Three proposed lower bounds for masses 9, 1 and ∞ and charges −1, −1 and 5

In the 3D continuum (ħ = 1), three particles with masses 9, 1 and ∞ and charges −1, −1 and 5 have
H = p₁²/18 + p₂²/2 + 1/r₁₂ − 5/r₁₃ − 5/r₂₃.
E is the bottom of the spectrum, with particle 3 fixed.
Test these claims.
(a) Particle 1 has at least −225/2, and screens particle 2's attraction from 5 to 4, so E ≥ −225/2 − 1·4²/2.
(b) 1/r₁₂ ≥ 1/(r₁₃ + r₂₃) ≥ (1/r₁₃ + 1/r₂₃)/4 lowers both attractions by 1/4, so E ≥ −9·(19/4)²/2 − (19/4)²/2.
(c) The state exp(−45r₁₃ − 5r₂₃) minimizes the rest of H, and any change to it costs energy, so adding its repulsion gives E ≥ −125 + 4.905.

Final and intermediate bounds are rounded outwards (lower ones down, upper ones up), with their coefficients rounded in the safe direction. The gap comes from the printed bounds.

1. A trial state. Any state's mean energy bounds E from above. Put r₁₂ = x + y, r₁₃ = x + z, r₂₃ = y + z, with volume r₁₂r₁₃r₂₃ dx dy dz. For the weight exp(−αx − βy − γz), let Π = αβγ. In units of 1/Π³, the overlap (the integral of 1) is 2(α + β + γ)(αβ + αγ + βγ) − 4Π, and the integral of 1/r₁₂ is 2α²β² + (α + β + γ)Π. By parts, ψ = e^(−F) has ⟨p²⟩ = ⟨∇²F⟩/2. Take ψ = exp(−11r₁₃/2 − r₂₃/2).
ψ² has (α, β, γ) = (11, 1, 12), Π = 132 and overlap 2·24·155 − 4·132 = 6912. 1/r₁₂ gives 2·11² + 3168 = 3410, 1/r₁₃ gives 2·132² + 3168 = 38016 and 1/r₂₃ gives 2·12² + 3168 = 3456.
Then p₁² gives (11/2)·38016 = 209088 and p₂² gives (1/2)·3456 = 1728. The kinetic energy is (1/18)·209088 + (1/2)·1728 = 12480 and the net attraction is −3410 + 5·38016 + 5·3456 = 203950.
Multiplying the exponents by λ gives ⟨H⟩ ≤ 1.805556λ² − 29.50665λ. At λ ≈ 8.171, E ≤ −29.50665²/(4·1.805556) ≤ −120.550.

2. A bound that holds. Without 1/r₁₂ the ground state is exp(−45r₁₃ − 5r₂₃), at −225/2 − 25/2 = −125, and the next level is 75/8 higher. The bare ground state has ⟨r₁₂⟩ = 3/90 + 3/10 − (3·45² + 7·45·5 + 3·5²)/(2·50³) ≤ 0.3025, so by Cauchy–Schwarz 1/r₁₂ is at least 1/0.3025 times its projector. That lifts this one state and leaves the next level where it is.
E ≥ −125 + min(1/0.3025, 75/8) = −14725/121 ≥ −121.695.

3. The claims.
(a) comes to −120.5, and is false: the trial state lies at least 0.05 below it. By Newton's theorem 1/r₂₃ is the most that a spherical cloud can repel, so this is an upper bound.
(b) comes to −112.813 (rounded down), and is false: the trial state lies at least 7.737 below it. The second inequality is reversed: at the radii 1/45 and 2/5 its sides are 2.37 and 11.9.
(c) comes to −120.095, and is false: the trial state lies at least 0.455 below it. A small change costs only at second order, and lowers the repulsion at first order. First-order perturbation theory is an upper bound.

Result: −121.695 ≤ E ≤ −120.550. The gap is 0.95% of the trial state's total binding, 120.550.